Partition function of an Ising spin glass on a random graph

Spins σ = ±1 on sites a to k have H = −ΣJσσ′ over 19 bonds.
J = 1: ag, bc, bj, cf, ci, di, dk
J = −1: df, fh, hk, jk
J = 2: ab, dg
J = −2: ae, bk, dh, eh, fg, hi
Bound ln Z at kT = 2.

Bounds are rounded outwards (lower ones down, upper ones up), and the gaps between them come from the printed numbers.

As a trial state, keep only the tree ab, ae, bj, bk, cf, dg, dh, eh, fg, hi. Correlations multiply along it, with t₁ = tanh(1/2) = 0.4621 and t₂ = tanh(1) = 0.7616, so the other bonds' J⟨σσ⟩ are: ag via ehd, −t₂⁴; bc via aehdgf, t₁t₂⁶; ci via fgdh, −t₁t₂⁴; df via g, t₂²; di via h, t₂²; dk via heab, t₂⁵; fh via gd, −t₂³; hk via eab, t₂⁴; jk via b, t₁t₂. Gibbs–Bogoliubov adds (t₁t₂ + 2t₂² − t₂³ − t₁t₂⁴ + t₂⁵ + t₁t₂⁶)/T to 11 ln 2 + 8 ln cosh(1) + 2 ln cosh(1/2), so ln Z ≥ 11.965. Retuning the tree's correlations gives 12.272, with bj moving most, to 0.76.

If a random tree contains each bond with probability ρ, then H is the mean of tree models with couplings J/ρ, and convexity bounds ln Z from above. With the two trees
ab, ae, bc, ci, dh, dk, eh, fg, fh, jk
ae, ag, bj, bk, cf, df, dg, di, hi, hk
equally likely, ln Z ≤ 11 ln 2 + (7/2) ln cosh(2) + (13/2) ln cosh(1) ≤ 15.082. Weighting all spanning trees by Π|J| makes ρ = |J| times the effective resistance: it runs from about 0.32 on df to about 0.71 on ae. The unrounded values give 14.973.

Any n sites can hold Σρ ≤ n − 1, and within that limit the best ρ evens out |J|/ρ. Taking the densest part each time, and then contracting it, gives the bonds among a, b, c, d, e, f, g, h, i, k, with Σ|J| = 25 for nine tree bonds; then bj, jk, with Σ|J| = 2 for one tree bond. So ln Z ≤ 11 ln 2 + 9 ln cosh(25/18) + ln cosh(1) ≤ 14.863, whatever the signs.

Splitting Z by the relative signs of some spins merges them into one, which feels the sum of their fields. Each line bounds one branch's ln Z with its own best ρ, after any constant ΣJσσ′/T among the merged spins.
d = h: field −2e − 2f + 2g − i; −1 + 10 ln 2 + 2 ln cosh(3/2) + 2 ln cosh(5/4) + 5 ln cosh(1) ≤ 11.083
d = −h: field 2e + 2g + 3i + 2k; 1 + 10 ln 2 + ln cosh(3/2) + 5 ln cosh(13/10) + 2 ln cosh(5/4) + ln cosh(1) ≤ 13.885
d = h = a: field 2b − 4e − 2f + 3g − i; −1 + 9 ln 2 + ln cosh(2) + 2 ln cosh(7/4) + 5 ln cosh(1) ≤ 10.9055
d = h = −a: field −2b − 2f + g − i; −1 + 9 ln 2 + 2 ln cosh(5/4) + 5 ln cosh(1) ≤ 8.6788
d = −h = a: field 2b + 3g + 3i + 2k; 1 + 9 ln 2 + 4 ln cosh(3/2) + 2 ln cosh(5/4) + ln cosh(1) ≤ 12.3654
d = −h = −a: field −2b + 4e + g + 3i + 2k; 1 + 9 ln 2 + ln cosh(2) + 3 ln cosh(3/2) + 4 ln cosh(1) ≤ 12.8648
d = h = a = k: field −4e − 2f + 3g − i − j; −1 + 8 ln 2 + ln cosh(2) + 2 ln cosh(7/4) + 4 ln cosh(3/4) ≤ 9.077
d = h = a = −k: field 4b − 4e − 2f + 3g − i + j; −1 + 8 ln 2 + 2 ln cosh(2) + 2 ln cosh(7/4) + 3 ln cosh(1) ≤ 10.670
d = h = −a = k: field −4b − 2f + g − i − j; −1 + 8 ln 2 + ln cosh(2) + 2 ln cosh(5/4) + 3 ln cosh(1) ≤ 8.444
d = h = −a = −k: field −2f + g − i + j; −1 + 8 ln 2 + 2 ln cosh(5/4) + 4 ln cosh(3/4) ≤ 6.850
d = −h = a = k: field 3g + 3i − j; 2 + 8 ln 2 + 2 ln cosh(3/2) + 2 ln cosh(1) + 2 ln cosh(3/4) ≤ 10.641
d = −h = a = −k: field 4b + 3g + 3i + j; 8 ln 2 + ln cosh(2) + 2 ln cosh(3/2) + 2 ln cosh(5/4) + ln cosh(1) ≤ 10.287
d = −h = −a = k: field −4b + 4e + g + 3i − j; 2 + 8 ln 2 + 2 ln cosh(2) + ln cosh(3/2) + 4 ln cosh(1) ≤ 12.786
d = −h = −a = −k: field 4e + g + 3i + j; 8 ln 2 + ln cosh(2) + ln cosh(3/2) + ln cosh(1) + 4 ln cosh(3/4) ≤ 9.193
The table sums Z over these branches and those of further splits, giving each its own retuned tree for the lower bound. The spins are picked greedily for the upper bound, in an untimed search. Gaps are relative to ln Z − 11 ln 2, which by enumeration is 4.917.
spins merged | ln Z ≥ | ln Z ≤ | gap | time
dh | 12.299 | 13.944 | 33% | 0.1 s
dha | 12.452 | 13.432 | 20% | 0.1 s
dhak | 12.496 | 13.114 | 13% | 0.3 s
dhakc | 12.501 | 12.800 | 6.1% | 0.5 s
dhakcf | 12.529 | 12.572 | 0.87% | 0.7 s
dhakcfb | 12.542 | 12.543 | 0.020% | 0.1 s

Of five rings of 3 bonds, dfh is frustrated; of six rings of 4 bonds, cfdi, dfhi, dfhk and dgfh are frustrated. Enumeration gives the levels −21 (×2), −19 (×4), −17 (×10), −15 (×22), … and ln Z = 12.542. Bethe's choice ρ = 1 gives 12.416, which the bounds already show to be too low. At other temperatures, without branching, ln Z is bounded as follows.
T | tree ≥ | exact | reweighted ≤
8 | 7.90 | 7.97 | 8.19
4 | 8.78 | 9.01 | 9.77
1 | 22.00 | 22.03 | 27.75
1/2 | 42.73 | 42.73 | 54.70